Blume–Capel model on the hexagonal lattice of chains, with J₁, J₂, h and D

The infinite hexagonal lattice of chains consists of the integer points (x, y, z), with metric R² = 3x² + 3xy + 3y² + 2z². Each site has a spin S = 0 or ±1, and H = Σ J SᵢSⱼ + Σ D Sᵢ² − Σ h Sᵢ, counting each pair once, with couplings labelled by symmetry class.

class | R² | example | pairs per site
1 | 2 | (0,0,0) to (0,0,1) | 1
2 | 3 | (0,0,0) to (1,0,0) | 3

Bound the ground-state energy per site, E₀, for (J₁, J₂, h, D) = (20, 7, 70, 19), (8, 1, 12, 5), (12, 9, 11, 15) and (3, 1, 2, 1).

With spatial averages M = ⟨S⟩, Q = ⟨S²⟩ and C = ⟨SᵢSⱼ⟩, the energy per site is E = J₁C₁ + 3J₂C₂ − hM + DQ. An inequality that holds in every state of a small cluster can be averaged over all the cluster's symmetry images. That makes it a linear constraint on these moments in any configuration, periodic or not. Below, a, b, c, … are the values on a cluster's sites, in order, and brackets give the classes of their pairs. Each step adds a constraint that the last optimum violates, and minimizes E again. The steps were picked from a wider search, with the final certificate known.

For (20, 7, 70, 19), E = −70M + 19Q + 20C₁ + 21C₂. Term by term, E ≥ −111 at the moments (M, Q, C₁, C₂) = (1, 0, −1, −1).
On the site a (0,0,0), the integer N = a has ⟨N⟩ = M and ⟨N²⟩ = Q, so N(N−1) ≥ 0 gives L₁ = −M + Q ≥ 0. It was −1 at the last optimum; now linear programming gives E ≥ −92 at (1, 1, −1, −1).
On (0,0,0), (1,0,0) [in class 2], (a+b−1)(a+b−2) ≥ 0 gives L₂ = 1 − 3M + Q + C₂ ≥ 0. It was −2; now E ≥ −50 at (1, 1, −1, 1).
On (0,0,0), (0,0,1) [in class 1], (a+b)(a+b−1) ≥ 0 gives L₃ = −M + Q + C₁ ≥ 0. It was −1; now E ≥ −116/3 at (1/3, 1, −2/3, −1).
On the sites of L₂, (a+b)(a+b−1) ≥ 0 gives L₄ = −M + Q + C₂ ≥ 0. It was −1/3; now E ≥ −73/2 at (1/2, 1, −1/2, −1/2).
On the sites of L₃, −a − b + ab ≥ −1 in all 3² states, so L₅ = 1 − 2M + C₁ ≥ 0. It was −1/2; now E ≥ −53/2 at (1/2, 1, 0, −1/2).
On the sites of L₂, −a − b + ab ≥ −1 in all 3² states, so L₆ = 1 − 2M + C₂ ≥ 0. It was −1/2; now E ≥ −51/2 at (1/2, 1/2, 0, 0).
On the equilateral triangle a (0,0,0), b (1,0,0), c (0,1,0) [all pairs in class 2], (a+b+c−1)(a+b+c−2) ≥ 0 gives L₇ = 2 − 9M + 3Q + 6C₂ ≥ 0. It was −1; now E ≥ −22 at (1/2, 1/2, 0, 1/6).
The certificate is E + 22 = (7/2)L₁ + 5L₃ + 15L₅ + (7/2)L₇, in which no term is negative. From above, a search of periodic cells suggests S = +1 where y + z ≡ 0 mod 2; otherwise S = 0 (2-site cell). Per cell SᵢSⱼ sums to 0 over 2 and 1 over 6 pairs, which matches the optimum, so E₀ = −22.
Relative to the ordering energy (a uniformly random configuration’s energy minus this one’s), 38/3 + 22 = 104/3, the gap went 257%, 202%, 81%, 48%, 42%, 13%, 10%, 0, and dropping one constraint reopens it to 1.7% (L₁), 4.8% (L₃), 23% (L₅) or 10% (L₇). For general couplings the multipliers are (h + D − 2J₁ − 6J₂)/2 on L₁, (2J₁ + 3J₂ − h + D)/2 on L₃, (h − 3J₂ − D)/2 on L₅ and J₂/2 on L₇. Varying h alone, the proof holds for 63 ≤ h ≤ 80. Below 63 the structure is beaten by S = −1 where 2x − 2y + 3z ≡ 0 mod 6; S = 0 for 1, 5; otherwise S = +1 (6-site cell), with moments (1/3, 2/3, −1/3, −1/6). Above 80 it is beaten by S = 0 where x − y − z ≡ 0 mod 3; otherwise S = +1 (3-site cell), with moments (2/3, 2/3, 1/3, 1/3).

For (8, 1, 12, 5), E = −12M + 5Q + 8C₁ + 3C₂. With L₁ to L₇, E ≥ −11/2 at (0, 1, −1, −5/6).
On the sites of L₇, (a+b+c)(a+b+c−1) ≥ 0 gives L₈ = −M + Q + 2C₂ ≥ 0. It was −2/3; now E ≥ −9/2 at (0, 1, −1, −1/2).
On the sites of L₇, ab + ac + bc ≥ −1 in all 3³ states, so L₉ = 1 + 3C₂ ≥ 0. It was −1/2; now E ≥ −25/6 at (1/6, 5/6, −2/3, −1/3).
The certificate is E + 25/6 = (9/2)L₃ + (7/2)L₅ + (1/2)L₈ + (2/3)L₉. Take S = 0 where 2x − 2y + 3z ≡ 0 mod 6; S = −1 for 4, 5; otherwise S = +1 (6-site cell). Per cell SᵢSⱼ sums to −4 over 6 and −6 over 18 pairs, which matches the optimum, so E₀ = −25/6.
Relative to the ordering energy, 10/3 + 25/6 = 15/2, the gap went 18%, 4.4%, 0, and dropping one constraint reopens it to 51% (L₃), 16% (L₅), 1.1% (L₈) or 4.4% (L₉). The simpler choice of S = −1 where y + z ≡ 0 mod 2; otherwise S = +1 (2-site cell) has moments (0, 1, −1, −1/3), so the certificate's nonzero term is L₈ = 1/3, and it lies (1/2)·(1/3) = 1/6 above the lower bound.

For (12, 9, 11, 15), E = −11M + 15Q + 12C₁ + 27C₂. With L₁ to L₉, E ≥ −10 at (−1, 0, −1, −1/3).
On the sites of L₃, (a+b)(a+b+1) ≥ 0 gives L₁₀ = M + Q + C₁ ≥ 0. It was −2; now E ≥ −7 at (0, 2/3, −2/3, −1/3).
The certificate is E + 7 = 10L₃ + 3L₈ + 7L₉ + 2L₁₀. Take S = −1 where 2x − 2y + 3z ≡ 0, 1 mod 6; S = +1 for 3, 4; otherwise S = 0 (6-site cell). Per cell SᵢSⱼ sums to −4 over 6 and −6 over 18 pairs, which matches the optimum, so E₀ = −7.
Relative to the ordering energy, 10 + 7 = 17, the gap went 18%, 0, and dropping one constraint reopens it to 9.8% (L₃), 5.9% (L₈), 21% (L₉) or 18% (L₁₀). As M = −(1/2)L₃ + (1/2)L₁₀, any configuration within ε of E₀ has −(1/20)ε ≤ M ≤ (1/4)ε.

For (3, 1, 2, 1), E = −2M + Q + 3C₁ + 3C₂. With L₁ to L₁₀, E ≥ −3 at (0, 1, −1, −1/3).
The certificate is E + 3 = L₃ + (1/2)L₅ + L₉ + (3/2)(1 + C₁). Take S = −1 where y + z ≡ 0 mod 2; otherwise S = +1 (2-site cell). Per cell SᵢSⱼ sums to −2 over 2 and −2 over 6 pairs, which matches the optimum, so E₀ = −3.
Relative to the ordering energy, 2/3 + 3 = 11/3, dropping one constraint reopens the gap to 14% (L₉). Dropping just L₃ or L₅ costs nothing. For general couplings the multipliers are D on L₃, (h − D)/2 on L₅, J₂ on L₉ and (2J₁ − h − D)/2 on (1 + C₁). Varying h alone, the proof holds for 1 ≤ h ≤ 5. Above 5 the structure is beaten by S = 0 where 2x − 2y + 3z ≡ 0 mod 6; S = −1 for 4, 5; otherwise S = +1 (6-site cell), with moments (1/6, 5/6, −2/3, −1/3).

The searches whose results were kept took 0.4 s.